Moment hierarchy for the spin-1/2 XXZ model in a field on the pendant-spin sodalite net, J = (1, 1), Δ = −0.25, h = 0.4

Spins 1/2 with Pauli matrices X, Y, Z sit on the infinite sodalite net with one extra site hanging from every site. Its 3D cell has twelve sites (A1 to A6, B1 to B6), and A4(0,0,−1) is A4 shifted by (0,0,−1) cells. Each cell's 18 bonds form two symmetry classes:
class 1, J₁ = 1: A1–A2, A1–A3, A1–A4(0,0,−1), A1–A6(0,1,0), A2–A3(−1,0,0), A2–A4, A2–A5(0,1,0), A3–A5(0,0,−1), A3–A6, A4–A5, A4–A6(−1,0,0), A5–A6 (making a connected net)
class 2, J₂ = 1: A1–B1, A2–B2, A3–B4, A4–B3, A5–B5, A6–B6 (to the pendant sites, making dimers)
H = Σ J (XᵢXⱼ + YᵢYⱼ + Δ ZᵢZⱼ) − h Σ Zᵢ counts each bond once, with Δ = −0.25 and h = 0.4. Bound the ground-state energy per site, e.

Bounds and proved ranges are rounded outwards (lower ends down, upper ends up), and the levels in the term-by-term sum down. Gaps and percentages come from the printed numbers.

Let t₁, t₂ be the means of ⟨XX + YY⟩ over each class, z₁, z₂ those of ⟨ZZ⟩ over each class and m(A), m(B) those of ⟨Z⟩ over each letter's sites. Then e = t₁ + 0.5 t₂ − 0.25 z₁ − 0.125 z₂ − 0.2 m(A) − 0.2 m(B). Averaged over spin rotations about z, a bond has ⟨XX⟩ = ⟨YY⟩ = t/2. Let each bond take the field 0.08 |J| from an A site and 0.4 |J| from a B site. One bond splits into blocks with ZZ = −1 and 1, with levels −1.75, 2.25, −0.41, −0.09 in class 1; 0.25 ± √4.1024, −0.73, 0.23 in class 2. Term by term, e ≥ −1.75 − (1/2) × 1.7755 > −2.6378.

Any state bounds e from above. These repeat a unit along the given cell vectors, perhaps with commuting or disjoint gates on top, so that interval arithmetic can evaluate them on the infinite lattice.
optimized unit | repeated by | e ≤
24 unentangled spins | (1,1,0) (1,0,1) (0,1,1) | −1.5542
24 spins with 36 commuting gates exp(−iθSᶻSᶻ), one a bond, in local axes | (1,1,0) (1,0,1) (0,1,1) | −1.6192
one 16-site and one 8-site cluster | (1,1,0) (1,0,1) (0,1,1) | −1.6089
one 16-site and one 8-site cluster joined by three 4-site gates | (1,1,0) (1,0,1) (0,1,1) | −1.6252

The matrix ⟨P†Q⟩ over any list of operators is positive semidefinite in every state. A ground state averaged over symmetries keeps its energy, so entries can be equated under translations and 48 point operations, and many vanish or coincide by spin symmetries and time reversal. Optimizing over the remaining entries, or moments, is a semidefinite program, whose dual certificate is verified in interval arithmetic. Lists are centred on A1 and B1, with 1 included, and reach is the sum of an operator's sites' distances from the centre, in bonds. For example, with A1, A2, B1, A3 as sites 0 to 3, the matrix's real part includes
P \ Q | X₀ | X₁ | X₂ | iZ₀Y₂ | iZ₀Y₃
X₀ | 1 | (1/2)t₁ | (1/2)t₂ | (1/2)t₂ | (1/2)t₁
X₁ | (1/2)t₁ | 1 | ⟨X₁X₂⟩ | 0 | 0
X₂ | (1/2)t₂ | ⟨X₁X₂⟩ | 1 | −z₂ | 0
iZ₀Y₂ | (1/2)t₂ | 0 | −z₂ | 1 | ⟨X₁X₂⟩
iZ₀Y₃ | (1/2)t₁ | 0 | 0 | ⟨X₁X₂⟩ | 1

rung | operators added (how many at each centre) | moments | e ≥ | relative gap to −1.6252 | seconds
1 | X, Y, Z to reach 1 (18+6); H's own bond strings to reach 1 (15+3) | 19 | −1.7934 | 10% | <0.1
2 | X, Y, Z to reach 3 (150+60); H's own bond strings to reach 3 (63+15) | 335 | −1.7934 | 10% | 0.4
3 | other Pauli strings on bonds to reach 1 (30+6) | 392 | −1.6895 | 4.0% | 0.5
4 | products of spins two steps apart to reach 2 (216+36) | 1092 | −1.6617 | 2.2% | 3
5 | X, Y, Z to reach 4 (312+150); H's own bond strings to reach 5 (177+63); other Pauli strings on bonds to reach 3 (126+30) | 2856 | −1.6532 | 1.7% | 20
Three-spin products live on connected triples.

Starting from rung 4's −1.6617, each group of operators is either dropped or extended by one shell, and the extensions' gains were used to choose rung 5:
operators | e ≥ if dropped | next reach (how many) | moments | e ≥ if extended
X, Y, Z | −1.6820 | 4 (312+150) | 1749 | −1.6561
H's own bond strings | −1.6637 | 5 (177+63) | 1812 | −1.6614
other Pauli strings on bonds | −1.6670 | 3 (126+30) | 1417 | −1.6588
products of spins two steps apart | −1.6895 | not run | – | –
three-spin products | absent | 2 (270+0) | 1638 | −1.6577
Dropping products of spins two steps apart costs most, 0.0278 or 76% of that rung's gap. Of the extensions that were run, that of X, Y, Z gains most, 0.0056 or 15% of that rung's gap. Adding other Pauli strings on bonds gained 0.1039 at first, but only 0.0053 of that is lost by dropping them now.

Rung 5 raises the −2.6378 found by hand to −1.6532, with a separate certificate that isn't printed. So −1.6532 ≤ e ≤ −1.6252, which is 0.0710 to 0.0990 below the unentangled state's −1.5542. Diagonalizing 12 sites with periods (1,0,0) (0,1,0) (0,0,1) gives an uncertified −1.1892, which the upper bound rules out for the infinite lattice. Minimizing and maximizing a mean under rung 4 and e ≤ −1.6252 bounds it too.
symmetry-averaged mean | rung 5, uncertified | best trial state | proved range
t₁ | −1.045 | −1.026 | −1.114 to −0.929
t₂ | −1.110 | −1.074 | −1.371 to −0.824
z₁ | −0.098 | −0.082 | not run
z₂ | −0.156 | −0.124 | not run
m(A) | 0.097 | 0.101 | not run
m(B) | 0.390 | 0.390 | 0.025 to 0.706
XX on A1–A5(0,1,0) (2 steps) | 0.474 | not run | 0.361 to 0.556
XX on A1–B2 (2 steps) | 0.457 | not run | 0.347 to 0.521
XX on A1–B5(0,1,0) (3 steps) | −0.444 | not run | −0.564 to −0.267
XX on A1–A5 (3 steps) | −0.459 | not run | not run
XX on A1–B5 (4 steps) | 0.437 | not run | not run

At other values of h, rung 4 and a state with commuting gates, its repeating unit and angles chosen afresh for each row, give these bounds, beside some of the rung's uncertified means:
h | e ≥ | e ≤ | relative gap | m(A) | m(B) | XX on A1–A5(0,1,0)
0 | −1.6111 | −1.5689 | 2.7% | 0.00 | 0.00 | 0.48
0.2 | −1.6243 | −1.5817 | 2.7% | 0.04 | 0.21 | 0.48
0.6 | −1.7207 | −1.6788 | 2.5% | 0.14 | 0.54 | 0.47
0.8 | −1.7982 | −1.7571 | 2.3% | 0.20 | 0.66 | 0.47
1.2 | −1.9969 | −1.9590 | 1.9% | 0.31 | 0.80 | 0.45